Ten impenetrable particles of unequal masses

Point particles of masses 6, 1, 6, 6, 6, 6, 1, 1, 6 and 6 keep that order in a hard box of length 1. H = −Σ(1/mᵢ)∂ᵢ², and ψ vanishes at every contact, so this is a billiard in a 10-simplex. Bound its ground energy E, in units of π².

Bounds are rounded outwards (lower ones down, upper ones up). Percentages come from the printed bounds.

Equal masses m are free fermions with E = 385/m, and adding mass lowers E, so 385/6 ≤ E ≤ 385.

Let s₀, …, s₁₀ be the gaps. Their product φ is positive, and its local energy Hφ/φ, whose minimum is a lower bound (Barta), is 1/(3s₀s₁) + 2/(s₁s₂) + 1/(3s₂s₃) + 1/(3s₃s₄) + 1/(3s₄s₅) + 1/(3s₅s₆) + 2/(s₆s₇) + 2/(s₇s₈) + 1/(3s₈s₉) + 1/(3s₉s₁₀). Apply AM–GM with the weights (4, 8, 3, 4, 4, 3, 7, 7, 2, 5)/47. The resulting monomial is least at s = (4, 12, 11, 7, 8, 7, 10, 14, 9, 7, 5)/94, so π²E ≥ 8×47³/(4⁴·5⁵·7³⁵·8¹⁶·9⁹·10¹⁰·11¹¹·12¹⁴·14¹⁴·18⁶·24¹²·30⁵)^(1/47), or E ≥ 77.77.

Dropping the kinetic energy of every (k + 1)-th particle turns it into a wall that may stand anywhere. A block between walls costs e/length², and by Hölder the blocks together cost at least (Σ∛e)³. Unequal blocks are triangles and tetrahedra, certified by finite elements. Their e and all cube roots are rounded down.

k | frozen particles | blocks' masses and e | cost
1 | 1, 3, 5, 7, 9 | (1) 1; (6) 1/6; (6) 1/6; (1) 1; (6) 1/6 | (1 + 0.550 + 0.550 + 1 + 0.550)³ ≥ 48.62
1 | 2, 4, 6, 8, 10 | (6) 1/6; (6) 1/6; (6) 1/6; (1) 1; (6) 1/6 | (0.550 + 0.550 + 0.550 + 1 + 0.550)³ ≥ 32.76
2 | 1, 4, 7, 10 | (1, 6) 2.475; (6, 6) 5/6; (1, 6) 2.475 | (1.352 + 0.941 + 1.352)³ ≥ 48.42
2 | 2, 5, 8 | (6) 1/6; (6, 6) 5/6; (6, 1) 2.475; (6, 6) 5/6 | (0.550 + 0.941 + 1.352 + 0.941)³ ≥ 54.18
2 | 3, 6, 9 | (6, 1) 2.475; (6, 6) 5/6; (1, 1) 5; (6) 1/6 | (1.352 + 0.941 + 1.709 + 0.550)³ ≥ 94.32
3 | 1, 5, 9 | (1, 6, 6) 5.220; (6, 1, 1) 8.718; (6) 1/6 | (1.734 + 2.058 + 0.550)³ ≥ 81.85
3 | 2, 6, 10 | (6) 1/6; (6, 6, 6) 7/3; (1, 1, 6) 8.718 | (0.550 + 1.326 + 2.058)³ ≥ 60.88
3 | 3, 7 | (6, 1) 2.475; (6, 6, 6) 7/3; (1, 6, 6) 5.220 | (1.352 + 1.326 + 1.734)³ ≥ 85.88
3 | 4, 8 | (6, 1, 6) 4.941; (6, 6, 1) 5.220; (6, 6) 5/6 | (1.703 + 1.734 + 0.941)³ ≥ 83.91

Each particle moves in k of its k + 1 rows, so E ≥ 48.62 + 32.76 ≥ 81.38, E ≥ (48.42 + 54.18 + 94.32)/2 ≥ 98.46 and E ≥ (81.85 + 60.88 + 85.88 + 83.91)/3 ≥ 104.1. From above, try Πsᵃ, with a power a for each gap.

gap | adjacent Σ1/m | a | Σ(1/m)/(2a − 1) | mean s
s₀ | 1/6 | 1 | 1/6 | 3/43.5 = 0.069
s₁ | 1/6 + 1 = 7/6 | 7/4 | 7/15 | 4.5/43.5 = 0.103
s₂ | 1 + 1/6 = 7/6 | 7/4 | 7/15 | 4.5/43.5 = 0.103
s₃ | 1/6 + 1/6 = 1/3 | 5/4 | 2/9 | 3.5/43.5 = 0.080
s₄ | 1/6 + 1/6 = 1/3 | 5/4 | 2/9 | 3.5/43.5 = 0.080
s₅ | 1/6 + 1/6 = 1/3 | 5/4 | 2/9 | 3.5/43.5 = 0.080
s₆ | 1/6 + 1 = 7/6 | 7/4 | 7/15 | 4.5/43.5 = 0.103
s₇ | 1 + 1 = 2 | 9/4 | 4/7 | 5.5/43.5 = 0.126
s₈ | 1 + 1/6 = 7/6 | 7/4 | 7/15 | 4.5/43.5 = 0.103
s₉ | 1/6 + 1/6 = 1/3 | 5/4 | 2/9 | 3.5/43.5 = 0.080
s₁₀ | 1/6 | 1 | 1/6 | 3/43.5 = 0.069

With Σ(2a + 1) = 43.5 and the fourth column's sum, Dirichlet's integral gives π²E ≤ 42.5×41.5×(1153/315)/4. A polynomial factor improves on it:

degree | terms | E ≤ | excess over 104.1 | time
0 | 1 | 163.6 | 57% | 9 ms
1 | 11 | 158.4 | 52% | 10 ms
2 | 66 | 146.8 | 41% | 20 ms
3 | 286 | 142.3 | 37% | 0.2 s

So 104.1 ≤ E ≤ 142.3, where the lower bound is that of k = 3. The last trial state has the mean gaps (0.061, 0.109, 0.109, 0.075, 0.075, 0.075, 0.112, 0.136, 0.112, 0.075, 0.061).